A Delsarte–Yudin test of orthogonal simplices with 3, 4 and 4 vertices as a ground state of 1/(r² + 2) on S⁷

N = 11 classical particles lie on the unit sphere in ℝ⁸, and r is the chord between two. The energy E sums 1/(r² + 2) over all 55 pairs, and E₀ is its minimum. The candidate is the vertices of regular simplices of 3, 4 and 4 points, centred at 0 in mutually orthogonal subspaces.

Bounds are rounded outwards (lower ones down, upper ones up). Unlike other decimals, differences from a bound (also as percentages) use its printed value.

The simplices contain 3 pairs with inner product −1/2 and 12 pairs with inner product −1/3, and the other 40 pairs are orthogonal.

With t = x·y = 1 − r²/2, a pair has f(t) = 1/(4 − 2t). The zonal polynomials of S⁷ are P₁ = t, P₂ = (8t² − 1)/7, P₃ = (10t³ − 3t)/7, P₄ = (40t⁴ − 20t² + 1)/21, P₅ = (56t⁵ − 40t³ + 5t)/21, … Decimals are calculated from unrounded values, and then rounded.
t | partners n (mean) | f | P₂ | P₃ | P₄ | P₅
−1/2 | 6/11 | 1/5 | 1/7 | 1/28 | −1/14 | 1/28
−1/3 | 24/11 | 3/14 | −1/63 | 17/189 | −59/1701 | −101/5103
0 | 80/11 | 1/4 | −1/7 | 0 | 1/21 | 0
So E/N = ½ Σ n f = 461/385. The candidate's structure factors S_k = 1 + Σ n P_k are S₁ = 0, S₂ = 1/231, S₃ = 1685/1386, S₄ = 7682/6237, S₅ = 36535/37422, so it's a 1-design. Any configuration's S_k are sums of squares, and for h = Σ c_k P_k,
2E/N = 11c₀ − h(1) + Σ n (f − h) + Σ_(k≥1) c_k S_k.
A bound needs h ≤ f and c₁, c₂, … ≥ 0.

Interpolating f at its own −1/2, −1/2, −1/3, −1/3, 0, 0 gives Newton coefficients 1/5, 2/25, 6/175, 18/1225, 9/1225, 9/2450, and h = 50629/196000 + (6599/49000) P₁ + (339/5600) P₂ + (2287/98000) P₃ + (99/14000) P₄ + (27/19600) P₅. It proves E₀/N ≥ 1.17805, and misses the candidate by (c₂S₂ + c₃S₃ + c₄S₄ + c₅S₅)/2 ≈ 0.019.

In an ideal 2-design, the 10 partners would have Σt = −1, Σt² = 3/8. Radau quadrature puts them at −1 and the root of 72t + 5, with weights 0.33, 9.67. The divided differences of f at −1, −5/72, −5/72 are
order 0: 1/6, 36/149, 36/149
order 1: 12/149, 2592/22201
order 2: 864/22201
Newton's products expand as
t + 1 = 1 + P₁
(t + 1)(t + 5/72) = 7/36 + (77/72) P₁ + (7/8) P₂
So h = 33937/133206 + (2712/22201) P₁ + (756/22201) P₂. The slack f − h = (864/22201)(t + 1)(t + 5/72)²/(2 − t) is nonnegative on [−1, 1). Hence E₀/N ≥ (11c₀ − h(1))/2 = (11 × 33937/133206 − 54745/133206)/2, and
1.19574 ≤ E₀/N ≤ 1.19741.

These bounds differ by 0.00167, which is 1.8% of the 0.0949 saved over random positions. Of the slack, 23.8% comes from t = −1/2, 51.1% from t = −1/3, 20.6% from t = 0 and 4.5% from S₂. The best of 100 numerical descents has the candidate's energy, to 0.01% of the gap, so its optimality is left open here.

Lower degrees give 1.1904 (degree 1, contacts at −0.1).